Bound states of a tree with four attractive vertices and two leads

The wires are AC, DE, DF of length 1; BD of length 2; AB of length 3. Half-infinite leads start at A (two of them). A continuous ψ has the energy ∫ψ′² + Σαψ(vertex)², with α = −2 at E and F; α = −1 at B and D; α = 0 at C; α = 1 at A. Count the levels λ = −κ² below the continuum, and bound them.

Bounds on λ and κ are rounded outwards (lower ones down, upper ones up), and for the supersolution κ coth κℓ is rounded down and κ/sinh κℓ up. Percentages and factors come from the printed bounds, and are rounded up.

For given vertex values, named after the vertices, the least energy is approached with ψ linear on the wires and nearly constant on the leads:

7A²/3 − B²/6 + C² + 3D²/2 − E² − F² − 2AB/3 − 2AC − BD − 2DE − 2DF
= (C − A)² + (4/3)(A − B/4)² − (1/4)(B + 2D)² − (E + D)² + (7/2)(D − 2F/7)² − (9/7)F².

With three negative squares, there are exactly three negative levels.

Cutting every wire at its midpoint lowers all levels, and forcing ψ = 0 at a vertex's neighbours raises the lowest. Either way, each attractive vertex is left at the centre of a star, whose κ solves one equation.

vertex | cut star | pinned star
B | κ[tanh(κ) + tanh(3κ/2)] = 1, κ ≤ 0.714 | κ[coth(2κ) + coth(3κ)] = 1, κ ≥ 0.323
D | κ[2 tanh(κ/2) + tanh(κ)] = 1, κ ≤ 0.745 | unbound: Σ1/ℓ = 5/2 ≥ 1
E, F | κ[tanh(κ/2)] = 2, κ ≤ 2.4 | κ[coth(κ)] = 2, κ ≥ 1.91

So −5.76 ≤ λ₁ ≤ −3.64.

For given vertex values, the least energy plus κ²∫ψ² is a quadratic form. Its matrix Q has the diagonal α + κ×(leads) + Σκ coth κℓ and the off-diagonals −κ/sinh κℓ. At κ = 2.05, (κ coth κℓ, κ/sinh κℓ) is (2.119, 0.537) for ℓ = 1; (2.051, 0.068) for ℓ = 2; (2.050, 0.009) for ℓ = 3. Rounded down and applied to (1, 1, 1, 4, 20, 19), Q gives

A: 9.269×1 − 0.009×1 − 0.537×1 = 8.723
B: 3.101×1 − 0.009×1 − 0.068×4 = 2.82
C: 2.119×1 − 0.537×1 = 1.582
D: 5.289×4 − 0.068×1 − 0.537×(20 + 19) = 0.145
E: 0.119×20 − 0.537×4 = 0.232
F: 0.119×19 − 0.537×4 = 0.113

Such a positive vector with no negative row (a supersolution) makes Q positive semidefinite, so λ₁ ≥ −4.2025. In general Q has one negative pivot for each level below −κ². Take the pivots from A to F.

At κ = 2.041 they are 9.23, 3.08, 2.08, 5.26, 0.056, 0.0010, and at 2.04 the negative one is F's −0.0011, so −4.1657 ≤ λ₁ ≤ −4.1616.
At κ = 1.916 they are 8.75, 2.83, 1.96, 4.92, −0.067, 0.0017, and at 1.915 the negative ones are E's −0.068 and F's −1.4×10⁻⁵, so −3.6711 ≤ λ₂ ≤ −3.6672.
At κ = 0.402 they are 3.34, 0.064, 0.676, −1.91, −0.452, 0.091, and at 0.401 the negative ones are D's −2.0, E's −0.47 and F's −0.0013, so −0.16161 ≤ λ₃ ≤ −0.16080.

Against those upper bounds, κ² of the deepest cut stars overstates the binding energies by at most 39%, 58% and a factor of 3.5, and the supersolution, with κ set just above the numerical ground state's, overstates the first by at most 0.99%.

With R the inverse of the zero-energy form's matrix, changing one α by −1/Rᵥᵥ makes that form singular, and a level passes through zero.

vertex | α | Rᵥᵥ | the count becomes
A | 1 | 5/9 | 4 for α < −4/5
B | −1 | −28/9 | 2 for α ≥ −19/28 ≈ −0.679
C | 0 | 14/9 | 4 for α < −9/14 ≈ −0.643
D | −1 | 2/9 | 4 for α < −11/2
E | −2 | −7/9 | 2 for α ≥ −5/7 ≈ −0.714
F | −2 | −7/9 | 2 for α ≥ −5/7 ≈ −0.714